Spectral gap of a quantum graph with 14 vertices and 22 wires

The wires are AB, AD, BE, CF, CL, DH, DI, DJ, FG, FI, GJ, IL, LM of length 1; AG, AJ, BC, EH, EN, HK, HM, IM, KM of length 2. The Hamiltonian is −d²/dx², with ψ continuous and outgoing slopes that add up to zero at each vertex, so λ₁ = 0. Bound the gap λ₂. Which wire's length matters most?

Bounds are rounded outwards (lower ones down, upper ones up). Percentages and ratios come from the printed bounds.

Cutting EN disconnects the graph, so rearrangement compares it only with an interval of the same length 31 (Nicaise): λ₂ ≥ π²/961 ≥ 0.0102.

From above, take ψ linear on each wire, with A = 1, B = 3, C = −1, D = −1, E = 6, F = −1, G = −1, H = 0, I = −2, J = 0, K = −3, L = −2, M = −3, N = 11.

wire | ℓ | ∫ψ′² | ∫ψ | ∫ψ²
AB | 1 | 4 | 2 | 13/3
AD | 1 | 4 | 0 | 1/3
AG | 2 | 2 | 0 | 2/3
AJ | 2 | 1/2 | 1 | 2/3
BC | 2 | 8 | 2 | 14/3
BE | 1 | 9 | 9/2 | 21
CF | 1 | 0 | −1 | 1
CL | 1 | 1 | −3/2 | 7/3
DH | 1 | 1 | −1/2 | 1/3
DI | 1 | 1 | −3/2 | 7/3
DJ | 1 | 1 | −1/2 | 1/3
EH | 2 | 18 | 6 | 24
EN | 2 | 25/2 | 17 | 446/3
FG | 1 | 0 | −1 | 1
FI | 1 | 1 | −3/2 | 7/3
GJ | 1 | 1 | −1/2 | 1/3
HK | 2 | 9/2 | −3 | 6
HM | 2 | 9/2 | −3 | 6
IL | 1 | 0 | −2 | 4
IM | 2 | 1/2 | −5 | 38/3
KM | 2 | 0 | −6 | 18
LM | 1 | 1 | −5/2 | 19/3
all | 31 | 149/2 | 3 | 802/3

With its mean removed, λ₂ ≤ (149/2)/(802/3 − 3²/31) = 13857/49670 ≤ 0.2790.

On all such functions, ∫ψ′² − 0.24∫ψ² has the diagonal (2.52, 2.18, 2.18, 3.68, 1.6, 2.76, 2.18, 1.94, 3.1, 2.18, 0.68, 2.76, 1.94, 0.34) and the off-diagonals −1.04 for ℓ = 1 and −0.58 for ℓ = 2. Of its pivots 2.52, 1.75, 1.99, 3.14, 0.898, 2.18, 1.36, 1.00, 1.43, −3.87, 0.556, 2.26, 1.05, 0.052, one is negative, so these functions' gap exceeds 0.24. The rest of a general ψ vanishes at the vertices, adds its energy without a cross term, and costs at least π²/4. By Cauchy–Schwarz, 1/λ₂ ≤ 1/0.24 + 4/π², so λ₂ ≥ 0.2187. Dividing the wires into equal elements, the same two arguments give:

length | nodes | lower | upper | width/upper | time
1 | 23 | 0.2455 | 0.2519 | 2.5% | 2 ms
1/2 | 54 | 0.2464 | 0.2480 | 0.65% | 4 ms
1/4 | 116 | 0.24665 | 0.24705 | 0.16% | 10 ms
1/8 | 240 | 0.246710 | 0.246808 | 0.040% | 50 ms

On a wire of length ℓ, a solution of energy k² is fixed by its end values, which allows an exact count. The number of levels below k² is Σ⌊kℓ/π⌋ plus the number of negative Gaussian pivots of the vertex matrix with diagonal Σ cot kℓ and off-diagonals −1/sin kℓ.

Here every kℓ is below π, so only the pivots count.

k | pivots, A to N | count
0.49671 | 4.99, 3.46, 3.93, 6.25, 1.69, 4.31, 2.59, 1.69, 2.24, −14.9, 1.00, 4.28, 1.48, 3.7×10⁻⁵ | 1
0.49672 | 4.99, 3.46, 3.93, 6.25, 1.69, 4.31, 2.59, 1.69, 2.24, −14.9, 1.00, 4.28, 1.48, −1.5×10⁻⁵ | 2

The count alone gives 0.2467208 ≤ λ₂ ≤ 0.2467308, and its lower bound is 24 times the first one.

Shortening a wire cannot lower λ₂. Here each in turn loses a length of 1/2.

wire | trial ψ at its vertices | new λ₂ ≥ | new λ₂ ≤ | change of midpoint
EH | 6, 0 | 0.27164 | 0.27165 | +10%
EN | 6, 11 | 0.28050 | 0.28051 | +14%
BC | 3, −1 | 0.25476 | 0.25477 | +3.3%
BE | 3, 6 | 0.26620 | 0.26621 | +7.9%
HK | 0, −3 | 0.25051 | 0.25052 | +1.5%
HM | 0, −3 | 0.25137 | 0.25138 | +1.9%
AB | 1, 3 | 0.25648 | 0.25649 | +4.0%
AD | 1, −1 | 0.24989 | 0.24990 | +1.3%
AG | 1, −1 | 0.24770 | 0.24771 | +0.40%
AJ | 1, 0 | 0.24740 | 0.24741 | +0.28%
CL | −1, −2 | 0.25085 | 0.25086 | +1.7%
DH | −1, 0 | 0.24689 | 0.24690 | +0.07%
DI | −1, −2 | 0.25119 | 0.25120 | +1.8%
DJ | −1, 0 | 0.24690 | 0.24691 | +0.07%
FI | −1, −2 | 0.24875 | 0.24876 | +0.82%
GJ | −1, 0 | 0.24696 | 0.24697 | +0.1%
IM | −2, −3 | 0.25013 | 0.25014 | +1.4%
LM | −2, −3 | 0.25017 | 0.25018 | +1.4%
CF | −1, −1 | 0.24761 | 0.24762 | +0.36%
FG | −1, −1 | 0.24807 | 0.24808 | +0.55%
IL | −2, −2 | 0.24873 | 0.24874 | +0.81%
KM | −3, −3 | 0.25051 | 0.25052 | +1.5%

Among these, the largest rise is 14%, for EN.